Three-index conditions on a few orbitals: AuH₂, (7e, 5o)

The model geometry is C2v, with these bond lengths in Å: each Au–H 1.63. Angle: H1–Au–H2 130°. H is the Coulomb Hamiltonian of 7 electrons in the 5 natural orbitals of a ²B₂ CASSCF/def2-TZVP (core potential on Au) solution, with 7 inner orbitals (3 a₁, 1 a₂, 2 b₁, 1 b₂) kept full. This finite model is defined by its integrals in double precision, and its lower bounds say nothing about the continuum.

Orbitals (C2v labels; main atomic weights):
1 (a₁): on Au; Au 5d 79%, Au 6s 17%
2 (b₂): σ(Au–H); Au 5d 71%, H 1s 28%
3 (a₁): σ(Au–H); H 1s 60%, Au 6s 22%
4 (b₂): σ*(Au–H); H 1s 67%, Au 5d 28%
5 (a₁): σ*(Au–H); Au 6s 55%, H 1s 34%

The determinant Φ with occupations |22210⟩ and unpaired spins up lies at −135.8624 hartree. E is H's lowest doublet eigenvalue, in millihartree (mEh) from there, and −E will be called the correlation energy. On which orbitals must T1 and T2′ be imposed to mend the DQG lower bound?

Energy bounds are rounded outwards (lower ones down, upper ones up). The gaps and percentages that follow come from the printed numbers, and are rounded up where marked ≤.

⟨H⟩ is linear in the one- and two-electron density matrices (the moments), so its minimum under conditions that every state obeys is a lower bound, here certified in interval arithmetic. The minimizing moments are called the optimum. With annihilators a, occupations n = a†a and their total N, ⟨B†B⟩ ≥ 0 for any linear combination B of monomials aa (D), a†a† (Q) or a†a (G). For aaa (T1) or a†aa (T2), the three-electron terms cancel in ⟨B†B + BB†⟩ ≥ 0. T2′ is ⟨B†B + CC†⟩ ≥ 0, where C is of type a†aa and B adds single annihilators to it. With S_z = S = 1/2, the sum rules are ⟨X(N↑ − 4)⟩ = ⟨X(N↓ − 3)⟩ = ⟨XS₊⟩ = 0 for X = 1 or a†a.

Full CI (20 ²B₂ functions) gives a state Ψ with the leading weights |22210⟩ 0.972, |22111⟩ 0.0098, |21121⟩ 0.0084, |22012⟩ 0.0037, |21202⟩ 0.0019, |20212⟩ 0.0015 and occupations 1.997, 1.985, 1.974, 1.008, 0.036. Ψ proves E ≤ −25.5678 and is numerically exact, so a lower bound's gap to that is its own slack. DQG gives E ≥ −25.6885 in 0.08 s, a gap of 0.1207 mEh, or 0.47% of the correlation energy.

Restricted to k orbitals, T1 and T2′ are matrices with one row for each operator, or C(2k,3) + 2k C(2k,2) + 2k rows. The DQG optimum, with (uncertified) occupations 1.997, 1.985, 1.974, 1.008, 0.036, violates them by over 10⁻⁵ on 0 of the 10 pairs, 4 of the 10 triples and 5 of the 5 quadruples of orbitals. An eigenvalue is the least value of a condition's mean square over B with coefficients of norm 1. Each line below adds the conditions on one of the most violated sets to DQG, or on all sets of a size at once, as separate matrices.
orbitals | rows | lowest eigenvalue | E ≥ | DQG gap closed
{2,3,5} | 116 | −0.00015 | −25.6781 | 8.6%
{1,3,5} | 116 | −0.00013 | −25.6813 | 6.0%
{1,4,5} | 116 | −0.00011 | −25.6861 | 2.0%
{2,3,4,5} | 288 | −0.00098 | −25.6041 | 70%
{1,2,3,5} | 288 | −0.00042 | −25.6039 | 70%
{1,3,4,5} | 288 | −0.00025 | −25.6277 | 50%
{1,2,4,5} | 288 | −0.00022 | −25.6424 | 38%
all pairs | 320 | – | −25.6885 | 0%
all triples | 1160 | – | −25.6673 | 18%
all quadruples | 1440 | – | −25.5721 | 96%

Now grow the best of those quadruples, 1 [on Au], 2, 3 [σ(Au–H)] and 5 [σ*(Au–H)], by adding each time the orbital that exposes the lowest eigenvalue. The DQG optimum violates T1 on the set. Take B₁ = a₂↓a₁↓a₁↑, B₂ = a₃↓a₃↑a₂↓, B₃ = a₅↓a₃↑a₂↓ and B₄ = a₅↓a₅↑a₂↓ (braces are anticommutators).
rounded mean of | Ψ | DQG
{B₁†, B₁} = n₁↑n₁↓n₂↓ + (1−n₁↑)(1−n₁↓)(1−n₂↓) = 1 − n₁↑ − n₁↓ − n₂↓ + n₁↑n₁↓ + n₁↑n₂↓ + n₁↓n₂↓ | 0.98961 | 0.98926
{B₂†, B₂} = n₂↓n₃↑n₃↓ + (1−n₂↓)(1−n₃↑)(1−n₃↓) | 0.97347 | 0.97362
{B₃†, B₃} = n₂↓n₃↑n₅↓ + (1−n₂↓)(1−n₃↑)(1−n₅↓) | 0.00679 | 0.00651
{B₄†, B₄} = n₂↓n₅↑n₅↓ + (1−n₂↓)(1−n₅↑)(1−n₅↓) | 0.00455 | 0.00447
{B₁†, B₂} = [n₂↓ + (1−n₂↓)]a†₁↑a†₁↓a₃↓a₃↑ = a†₁↑a†₁↓a₃↓a₃↑ | 0.00168 | 0.00174
{B₁†, B₃} = [n₂↓ + (1−n₂↓)]a†₁↑a†₁↓a₅↓a₃↑ = a†₁↑a†₁↓a₅↓a₃↑ | −0.00141 | −0.00142
{B₁†, B₄} = [n₂↓ + (1−n₂↓)]a†₁↑a†₁↓a₅↓a₅↑ = a†₁↑a†₁↓a₅↓a₅↑ | −0.02610 | −0.02683
{B₂†, B₃} = [n₂↓n₃↑ − (1−n₂↓)(1−n₃↑)]a†₃↓a₅↓ = −(1 − n₂↓ − n₃↑)a†₃↓a₅↓ | 0.03780 | 0.03747
{B₂†, B₄} = [n₂↓ + (1−n₂↓)]a†₃↑a†₃↓a₅↓a₅↑ = a†₃↑a†₃↓a₅↓a₅↑ | −0.05972 | −0.06029
{B₃†, B₄} = [n₂↓n₅↓ − (1−n₂↓)(1−n₅↓)]a†₃↑a₅↑ = −(1 − n₂↓ − n₅↓)a†₃↑a₅↑ | −0.00309 | −0.00316
For B = B₁ + 2B₂ + 6B₃ + 33B₄, the last column gives ⟨B†B + BB†⟩ = 0.98926 + 4×0.97362 + 36×0.00651 + 1089×0.00447 + 4×0.00174 − 12×0.00142 − 66×0.02683 + 24×0.03747 − 132×0.06029 − 396×0.00316 = −0.10529, against 0.15060 in Ψ.
The DQG optimum violates T2′ on the set. Take B₁ = a†₅↑a₃↓a₁↓, B₂ = a†₅↑a₅↓a₃↓ and B₃ = a†₅↑a₅↓a₁↓.
rounded mean of | Ψ | DQG
{B₁†, B₁} = n₁↓n₃↓(1−n₅↑) + (1−n₁↓)(1−n₃↓)n₅↑ = n₅↑ + n₁↓n₃↓ − n₁↓n₅↑ − n₃↓n₅↑ | 0.97232 | 0.97207
{B₂†, B₂} = n₃↓(1−n₅↑)n₅↓ + (1−n₃↓)n₅↑(1−n₅↓) | 0.01120 | 0.01103
{B₃†, B₃} = n₁↓(1−n₅↑)n₅↓ + (1−n₁↓)n₅↑(1−n₅↓) | 0.00183 | 0.00170
{B₁†, B₂} = −[n₃↓(1−n₅↑) − (1−n₃↓)n₅↑]a†₁↓a₅↓ = −(n₃↓ − n₅↑)a†₁↓a₅↓ | 0.00712 | 0.00695
{B₁†, B₃} = [n₁↓(1−n₅↑) − (1−n₁↓)n₅↑]a†₃↓a₅↓ = (n₁↓ − n₅↑)a†₃↓a₅↓ | 0.03895 | 0.03862
{B₂†, B₃} = [(1−n₅↑)n₅↓ − n₅↑(1−n₅↓)]a†₃↓a₁↓ = −(n₅↑ − n₅↓)a†₃↓a₁↓ | −0.00131 | −0.00149
For B = B₁ − 3B₂ − 22B₃, the last column gives ⟨B†B + BB†⟩ = 0.97207 + 9×0.01103 + 484×0.00170 − 6×0.00695 − 44×0.03862 − 132×0.00149 = −0.04352, against 0.02940 in Ψ. With 288 rows on {1,2,3,5} (0.2 s), E ≥ −25.6039: 70% of the DQG gap is closed.

Orbital 4 [σ*(Au–H)] comes last. The previous optimum violates T1 on the enlarged set. Take B₁ = a₅↓a₅↑a₄↓, B₂ = a₄↓a₂↓a₂↑, B₃ = a₄↓a₄↑a₂↓ and B₄ = a₅↓a₄↓a₃↑.
rounded mean of | Ψ | optimum
{B₁†, B₁} = n₄↓n₅↑n₅↓ + (1−n₄↓)(1−n₅↑)(1−n₅↓) = 1 − n₄↓ − n₅↑ − n₅↓ + n₄↓n₅↑ + n₄↓n₅↓ + n₅↑n₅↓ | 0.972440 | 0.972449
{B₂†, B₂} = n₂↑n₂↓n₄↓ + (1−n₂↑)(1−n₂↓)(1−n₄↓) | 0.008217 | 0.008192
{B₃†, B₃} = n₂↓n₄↑n₄↓ + (1−n₂↓)(1−n₄↑)(1−n₄↓) | 0.005879 | 0.005935
{B₄†, B₄} = n₃↑n₄↓n₅↓ + (1−n₃↑)(1−n₄↓)(1−n₅↓) | 0.002446 | 0.002575
{B₁†, B₂} = [n₄↓ + (1−n₄↓)]a†₅↑a†₅↓a₂↓a₂↑ = a†₅↑a†₅↓a₂↓a₂↑ | −0.037519 | −0.037523
{B₁†, B₃} = [n₄↓ + (1−n₄↓)]a†₅↑a†₅↓a₄↑a₂↓ = a†₅↑a†₅↓a₄↑a₂↓ | 0.042893 | 0.042987
{B₁†, B₄} = −[n₄↓n₅↓ − (1−n₄↓)(1−n₅↓)]a†₅↑a₃↑ = (1 − n₄↓ − n₅↓)a†₅↑a₃↑ | −0.040768 | −0.040807
{B₂†, B₃} = −[n₂↓n₄↓ − (1−n₂↓)(1−n₄↓)]a†₂↑a₄↑ = (1 − n₂↓ − n₄↓)a†₂↑a₄↑ | 0.003498 | 0.003539
{B₂†, B₄} = −[n₄↓ + (1−n₄↓)]a†₂↑a†₂↓a₅↓a₃↑ = −a†₂↑a†₂↓a₅↓a₃↑ | 0.001570 | 0.001541
{B₃†, B₄} = −[n₄↓ + (1−n₄↓)]a†₂↓a†₄↑a₅↓a₃↑ = −a†₂↓a†₄↑a₅↓a₃↑ | −0.001795 | −0.001620
For B = B₁ + 9B₂ − 12B₃ + 3B₄, the last column gives ⟨B†B + BB†⟩ = 0.972449 + 81×0.008192 + 144×0.005935 + 9×0.002575 − 18×0.037523 − 24×0.042987 − 6×0.040807 − 216×0.003539 + 54×0.001541 + 72×0.001620 = −0.002698, against 0.015677 in Ψ.
The previous optimum violates T2′ on the enlarged set. Take B₁ = a†₅↑a₃↓a₂↓, B₂ = a†₂↑a₅↓a₃↓, B₃ = a†₄↑a₅↓a₃↓ and B₄ = a†₃↑a₃↓a₂↓.
rounded mean of | Ψ | optimum
{B₁†, B₁} = n₂↓n₃↓(1−n₅↑) + (1−n₂↓)(1−n₃↓)n₅↑ = n₅↑ + n₂↓n₃↓ − n₂↓n₅↑ − n₃↓n₅↑ | 0.97246 | 0.97242
{B₂†, B₂} = (1−n₂↑)n₃↓n₅↓ + n₂↑(1−n₃↓)(1−n₅↓) | 0.00795 | 0.00790
{B₃†, B₃} = n₃↓(1−n₄↑)n₅↓ + (1−n₃↓)n₄↑(1−n₅↓) | 0.00585 | 0.00588
{B₄†, B₄} = n₂↓(1−n₃↑)n₃↓ + (1−n₂↓)n₃↑(1−n₃↓) | 0.00173 | 0.00181
{B₁†, B₂} = [n₃↓ + (1−n₃↓)]a†₂↑a†₂↓a₅↓a₅↑ = a†₂↑a†₂↓a₅↓a₅↑ | −0.03752 | −0.03752
{B₁†, B₃} = −[n₃↓ + (1−n₃↓)]a†₂↓a†₄↑a₅↓a₅↑ = −a†₂↓a†₄↑a₅↓a₅↑ | −0.04289 | −0.04299
{B₁†, B₄} = −[n₂↓n₃↓ − (1−n₂↓)(1−n₃↓)]a†₃↑a₅↑ = (1 − n₂↓ − n₃↓)a†₃↑a₅↑ | 0.04073 | 0.04073
{B₂†, B₃} = −[n₃↓n₅↓ − (1−n₃↓)(1−n₅↓)]a†₄↑a₂↑ = (1 − n₃↓ − n₅↓)a†₄↑a₂↑ | −0.00342 | −0.00345
{B₂†, B₄} = [n₃↓ + (1−n₃↓)]a†₃↑a†₅↓a₂↓a₂↑ = a†₃↑a†₅↓a₂↓a₂↑ | −0.00157 | −0.00154
{B₃†, B₄} = −[n₃↓ + (1−n₃↓)]a†₃↑a†₅↓a₄↑a₂↓ = −a†₃↑a†₅↓a₄↑a₂↓ | −0.00180 | −0.00162
For B = B₁ + 7B₂ + 9B₃ − 7B₄, the last column gives ⟨B†B + BB†⟩ = 0.97242 + 49×0.00790 + 81×0.00588 + 49×0.00181 − 14×0.03752 − 18×0.04299 − 14×0.04073 − 126×0.00345 + 98×0.00154 + 126×0.00162 = −0.02449, against 0.00285 in Ψ. With 580 rows on {1,2,3,4,5} (0.5 s), E ≥ −25.5680: 99.8% of the DQG gap is closed, and 0.0002 mEh (≤ 0.00079% of the correlation energy) is left.

Leaving one orbital out loses part of the full gain, from DQG to T1 and T2′ on all orbitals:
orbital | occupation in Ψ | E ≥ | share of the full gain lost
1 [on Au] | 1.997 | −25.6041 | 30%
2 [σ(Au–H)] | 1.985 | −25.6277 | 50%
3 [σ(Au–H)] | 1.974 | −25.6424 | 62%
4 [σ*(Au–H)] | 1.008 | −25.6039 | 30%
5 [σ*(Au–H)] | 0.036 | −25.6725 | 87%

So 4 of the 5 orbitals, with 50% of the rows, bring 70% of what all 5 gain.